Moment hierarchy for the spin-1/2 Heisenberg model on a 3/8-depleted body-centred cubic lattice, J = (0.2, 1)

Spins 1/2 sit on an infinite body-centred cubic lattice with 3/8 of its sites removed. Its 3D cell has five sites (A1, A2, B1, B2, C), and B1(−1,−1,−1) is B1 shifted by (−1,−1,−1) cells. Each cell's twelve bonds form two symmetry classes:
class 1, J₁ = 0.2: A1–B1, A1–B1(−1,−1,−1), A1–B2, A1–B2(0,1,0), A2–B1, A2–B1(0,−1,0), A2–B2, A2–B2(1,1,1) (making sheets)
class 2, J₂ = 1: A1–C, A1–C(−1,0,0), A2–C, A2–C(0,0,1) (making sheets)
H = Σ J Sᵢ·Sⱼ counts each bond once, with ħ = 1. Bound the ground-state energy per site, e.

Bounds and proved ranges are rounded outwards (lower ends down, upper ends up), and a tiny safety margin can shift even round values. Gaps and percentages come from the printed numbers.

Let c₁, c₂ be the means of ⟨S·S⟩ over each class. Then e = 0.32 c₁ + 0.8 c₂. Squares give a first bound. Their four-spin terms cancel by S×S = iS, and an unbonded pair is given its extreme S·S.
Let S be A1's spin, and L₁ the sum over B1, B1(−1,−1,−1), B2, B2(0,1,0) and L₂ the sum over C, C(−1,0,0). For U = −3.3 S − 0.4 L₁ − 0.5 L₂ + iS×(0.7 L₁ + L₂) and V = 1.7 + S·(0.7 L₁ + L₂),
  0 ≤ U†·U + V² = 11.0575 + 8.59 S·L₁ + 11.3 S·L₂ + 0.5275 L₁² + 1.45 L₁·L₂ + L₂².
On average S·L₁ = 4c₁, S·L₂ = 2c₂, L₁² ≤ 6, L₁·L₂ ≤ 2 and L₂² ≤ 2, so 34.36 c₁ + 22.6 c₂ ≥ −19.1225.
Let S be C's spin, and L₂ the sum over A1, A1(1,0,0), A2, A2(0,0,−1). For U = −3S − 0.5 L₂ + iS×L₂ and V = 1.5 + S·L₂,
  0 ≤ U†·U + V² = 9 + 10S·L₂ + L₂².
On average S·L₂ = 4c₂ and L₂² ≤ 6, so 40c₂ ≥ −15.
Multiplying by 0.009313 and 0.01474 and adding gives e ≥ −0.39919 + R, with the remainder R = 0.000006 c₁ − 0.00008 c₂ (rounded away from zero). Since c₁ ≥ −3/4 and c₂ ≤ 1/4, R ≥ −0.00003. So e ≥ −0.3993.

Any state bounds e from above. These repeat a unit along the given cell vectors, perhaps with commuting or disjoint gates on top, so that interval arithmetic can evaluate them on the infinite lattice.
optimized unit | repeated by | e ≤
five unentangled spins | (1,0,0) (0,1,0) (0,0,1) | −0.28 + 10⁻⁶
five spins with 12 commuting gates exp(−iθSᶻSᶻ), one a bond, in local axes | (1,0,0) (0,1,0) (0,0,1) | −0.3564
one 15-site cluster | (1,1,0) (1,−1,1) (0,1,1) | −0.3366
one 15-site cluster joined by three 4-site gates | (1,1,0) (1,−1,1) (0,1,1) | −0.3606

The matrix ⟨P†Q⟩ over any list of operators is positive semidefinite in every state. A ground state averaged over symmetries keeps its energy, so entries can be equated under translations and 8 point operations, and many vanish or coincide by spin symmetries and time reversal. Optimizing over the remaining entries, or moments, is a semidefinite program, whose dual certificate is verified in interval arithmetic. Lists are centred on A1, B1 and C, with 1 included, and reach is the sum of an operator's sites' distances from the centre, in bonds. For example, with A1, B1, C as sites 0 to 2, the matrix's real part, summed over components, includes
P \ Q | S₀ | S₁ | S₂ | iS₀×S₁ | iS₀×S₂
S₀ | 3/4 | c₁ | c₂ | −c₁ | −c₂
S₁ | c₁ | 3/4 | ⟨S₁·S₂⟩ | c₁ | 0
S₂ | c₂ | ⟨S₁·S₂⟩ | 3/4 | 0 | c₂
iS₀×S₁ | −c₁ | c₁ | 0 | 3/8 − (1/2)c₁ | (1/2)⟨S₁·S₂⟩
iS₀×S₂ | −c₂ | 0 | c₂ | (1/2)⟨S₁·S₂⟩ | 3/8 − (1/2)c₂

rung | operators added (how many at each centre) | moments | e ≥ | relative gap to −0.3606 | uncertified c₁, c₂ | seconds
1 | Sᵢ to reach 1 (7+5+5) | 13 | −0.8401 | 133% | −0.75, −0.75 | <0.1
2 | Sᵢ to reach 3 (57+43+49) | 169 | −0.8401 | 133% | −0.75, −0.75 | <0.1
3 | Sᵢ·Sⱼ on bonds to reach 3 (24+24+24) | 260 | −0.5481 | 52% | −0.46, −0.50 | <0.1
4 | Sᵢ×Sⱼ on bonds to reach 3 (24+24+24) | 439 | −0.3904 | 8.3% | −0.29, −0.37 | 0.2
5 | rank-2 SᵢSⱼ on bonds to reach 3 (24+24+24) | 439 | −0.3904 | 8.3% | −0.29, −0.37 | 0.2
6 | products of spins two steps apart to reach 2 (81+60+66) | 1068 | −0.3780 | 4.8% | −0.28, −0.36 | 0.6
7 | three-spin products to reach 2 (60+24+24) | 1375 | −0.3770 | 4.5% | −0.28, −0.36 | 1
8 | Sᵢ×Sⱼ on bonds to reach 5 (78+60+68); three-spin products to reach 4 (164+128+120) | 4363 | −0.3741 | 3.7% | −0.28, −0.36 | 22
Rank 2 is the symmetric traceless part of the tensor product, and pairs two steps apart get all three products. Three-spin products live on connected triples, as Sᵢ(Sⱼ·Sₖ) and Sᵢ·(Sⱼ×Sₖ). The levels of a three-arm star require c₁ + 2c₂ ≥ −1.25, but rungs 1, 2 and 3 have −2.25, −2.25 and −1.46. Rung 4 has −1.03.

Starting from rung 7's −0.3770, each group of operators is either dropped or extended by one shell, and the extensions' gains were used to choose rung 8:
operators | e ≥ if dropped | next reach (how many) | moments | e ≥ if extended
Sᵢ | −0.3868 | 4 (103+109+121) | 2593 | −0.3760
Sᵢ·Sⱼ on bonds | −0.3771 | 5 (78+60+68) | 2061 | −0.3769
Sᵢ×Sⱼ on bonds | −0.3837 | 5 (78+60+68) | 2743 | −0.3752
rank-2 SᵢSⱼ on bonds | −0.3770 | not run | – | –
products of spins two steps apart | −0.3825 | not run | – | –
three-spin products | −0.3780 | 3 (132+104+104) | 2040 | −0.3754
Dropping Sᵢ costs most, 0.0098 or 60% of that rung's gap. Of the extensions that were run, that of Sᵢ×Sⱼ on bonds gains most, 0.0018 or 11% of that rung's gap. Adding Sᵢ·Sⱼ on bonds gained 0.292 at first, but only 0.0001 of that is lost by dropping them now.

Rung 8 raises the −0.3993 worked out above to −0.3741, with a separate certificate that isn't printed. So −0.3741 ≤ e ≤ −0.3606, which is 0.0806 to 0.0941 below the unentangled state's −0.28. Quantum Monte Carlo on 1080 sites at temperature 1/40 gives an uncertified −0.3653 ± 0.0001, 65% of the way from the lower bound to the upper. Minimizing and maximizing a mean under rung 7 and e ≤ −0.3606 bounds it too.
symmetry-averaged mean | rung 8, uncertified | best trial state | proved range
c₁ | −0.279 | −0.259 | −0.321 to −0.209
c₂ | −0.356 | −0.347 | −0.368 to −0.322
S·S on A1–A2 (2 steps) | 0.220 | not run | ≥ 0.115
S·S on A1–A2(−1,0,0) (2 steps) | 0.215 | not run | ≥ 0.095
S·S on A1–B1(−1,0,0) (3 steps) | −0.232 | not run | −0.347 to −0.021
S·S on A1–B1(0,−1,0) (3 steps) | −0.223 | not run | −0.343 to −0.009
S·S on A1–A1(0,0,1) (4 steps) | 0.200 | not run | not run

At other values of J₁, rung 7 and a state with commuting gates, its repeating unit and angles chosen afresh for each row, give these bounds, beside the rung's uncertified means:
J₁ | e ≥ | e ≤ | relative gap | c₁ | c₂ | S·S on A1–A2
−0.4 | −0.4321 | −0.4207 | 2.7% | 0.23 | −0.36 | 0.24
−0.2 | −0.3607 | −0.3480 | 3.6% | 0.22 | −0.36 | 0.23
0 | −0.2938 | −0.2771 | 6.0% | 0.00 | −0.37 | 0.23
0.4 | −0.4702 | −0.4456 | 5.5% | −0.30 | −0.35 | 0.22
0.6 | −0.5679 | −0.5388 | 5.4% | −0.31 | −0.34 | 0.21
1 | −0.7704 | −0.7312 | 5.4% | −0.32 | −0.32 | 0.21